A relativistic kinetic energy with a linear-plus-quadratic potential in three dimensions

(a) A particle in three dimensions has H = √(p² + M²) + V with M = 0 and V = r²/2 − r/2 (ħ = c = 1). Enclose its lowest energy E₀.
(b) Enclose its lowest energy E₀ with angular momentum ℓ = 1. The rest is as in (a).
(c) Enclose its lowest energy E₀ with angular momentum ℓ = 3. The rest is as in (a).

Bounds are rounded outwards (lower ones down, upper ones up), and Kato's constant is rounded down. Gaps and percentages come from the rounded numbers as printed.

(a) As e^(−t|p|) preserves positivity, Barta's |p| ≥ (|p|φ)/φ holds for φ > 0. On the Poisson kernel b(b² + r²)^(−2), and on its integral over b, |p| acts as −∂/∂b.

Kato's inequality has the constant 2/π > 5/8 here, so |p| ≥ (5/8)/r. With U = V + (5/8)/r,
  r(U − 3/5) = r³/2 − r²/2 − 3r/5 + 5/8 = (r − 1)²(r/2 + 2/5) + (1/10)(r − 3/2)² ≥ 0
so E₀ ≥ 3/5 = 0.6.

φ = (1 + r²)^(−1) gives |p| ≥ 2/(1 + r²). With U = V + 2/(1 + r²),
  (r² + 1)(U − 37/40) = r⁴/2 − r³/2 − 17r²/40 − r/2 + 43/40 = (r − 5/4)²(r²/2 + 3r/4 + 107/160) + 77/2560 ≥ 0
so E₀ ≥ 37/40 = 0.925.

φ = (4 + r²)^(−2) gives |p| ≥ (6 − r²/2)/(4 + r²). With U = V + (6 − r²/2)/(4 + r²),
  (r² + 4)(U − 13/12) = r⁴/2 − r³/2 + 5r²/12 − 2r + 5/3 = r(r − 5/4)²(r/2 + 3/4) + (145/96)(r − 21/20)² + 11/7680 ≥ 0
so E₀ ≥ 13/12 > 1.083.

Upper bound. The state ψ = e^(−a²r²/2) has ⟨H⟩ = 2a/√π + 3/(4a²) − 1/(√π·a). That is least near a = 0.949, and a = 1 gives E₀ ≤ 2/√π + 3/4 − 1/√π = 3/4 + 1/√π < 1.315.

So 1.083 ≤ E₀ ≤ 1.315, a gap of 16% of the height above M + min V (1.43). Numerically (uncertified) E₀ ≈ 1.3072. On the same scale the lower bounds 0.600, 0.925 and 1.083 miss it by 49%, 27% and 16%, and the upper by 0.55%.

(b) Writing ψ = rYf(r), with Y a spherical harmonic, makes f a radial function in 5 dimensions, on which |p| acts as it does there. On the Poisson kernel b(b² + r²)^(−3), and on its integral over b, |p| acts as −∂/∂b.

Kato's inequality has the constant π/2 > 25/16 here, so |p| ≥ (25/16)/r. With U = V + (25/16)/r,
  r(U − 11/8) = r³/2 − r²/2 − 11r/8 + 25/16 = (1/2)r(r − 3/2)² + (r − 5/4)² ≥ 0
so E₀ ≥ 11/8 = 1.375.

φ = (9/4 + r²)^(−2) gives |p| ≥ 6/(9/4 + r²). With U = V + 6/(9/4 + r²),
  (4r² + 9)(U − 27/16) = 2r⁴ − 2r³ − 9r²/4 − 9r/2 + 141/16 = (r − 3/2)²(2r² + 4r + 15/8) + (27/8)(r − 7/6)² ≥ 0
so E₀ ≥ 27/16 > 1.687.

φ = (4 + r²)^(−3) gives |p| ≥ (10 − r²/2)/(4 + r²). With U = V + (10 − r²/2)/(4 + r²),
  (r² + 4)(U − 89/50) = r⁴/2 − r³/2 − 7r²/25 − 2r + 72/25 = r(r − 3/2)²(r/2 + 1) + (319/200)(r − 4/3)² + r/300 + 2/45 ≥ 0
so E₀ ≥ 89/50 = 1.78.

Upper bound. The state f = e^(−a²r²/2) has ⟨H⟩ = 8a/(3√π) + 5/(4a²) − 4/(3√π·a). That is least near a = 1.04, and a = 1 gives E₀ ≤ 8/(3√π) + 5/4 − 4/(3√π) = 5/4 + 4/(3√π) < 2.003.

So 1.780 ≤ E₀ ≤ 2.003, a gap of 11% of the height above M + min V (2.12). Numerically (uncertified) E₀ ≈ 1.9952. On the same scale the lower bounds 1.375, 1.687 and 1.780 miss it by 29%, 15% and 10%, and the upper by 0.37%.

(c) Writing ψ = r³Yf(r), with Y a spherical harmonic, makes f a radial function in 9 dimensions, on which |p| acts as it does there. On the Poisson kernel b(b² + r²)^(−5), and on its integral over b, |p| acts as −∂/∂b.

Kato's inequality has the constant 9π/8 > 7/2 here, so |p| ≥ (7/2)/r. With U = V + (7/2)/r,
  r(U − 21/8) = r³/2 − r²/2 − 21r/8 + 7/2 = (r − 7/4)²(r/2 + 33/32) + (7/32)(r − 5/4)² ≥ 0
so E₀ ≥ 21/8 = 2.625.

φ = (4 + r²)^(−4) gives |p| ≥ 16/(4 + r²). With U = V + 16/(4 + r²),
  (r² + 4)(U − 29/10) = r⁴/2 − r³/2 − 9r²/10 − 2r + 22/5 = (r − 5/3)²(r²/2 + 7r/6 + 198/125) + 2r²/125 + 53r/1350 ≥ 0
so E₀ ≥ 29/10 = 2.9.

φ = (4 + r²)^(−5) gives |p| ≥ (18 − r²/2)/(4 + r²). With U = V + (18 − r²/2)/(4 + r²),
  (r² + 4)(U − 149/50) = r⁴/2 − r³/2 − 37r²/25 − 2r + 152/25 = (1/2)(r² − r/2 − 5/2)² + (179/200)(r − 325/179)² + 41/8950 ≥ 0
so E₀ ≥ 149/50 = 2.98.

Upper bound. The state f = e^(−a²r²/2) has ⟨H⟩ = 128a/(35√π) + 9/(4a²) − 64/(35√π·a). That is least near a = 1.17, and a = 5/4 gives E₀ ≤ 32/(7√π) + 36/25 − 256/(175√π) < 3.194.

So 2.980 ≤ E₀ ≤ 3.194, a gap of 6.5% of the height above M + min V (3.30). Numerically (uncertified) E₀ ≈ 3.1741. On the same scale the lower bounds 2.625, 2.900 and 2.980 miss it by 17%, 8.3% and 5.9%, and the upper by 0.60%.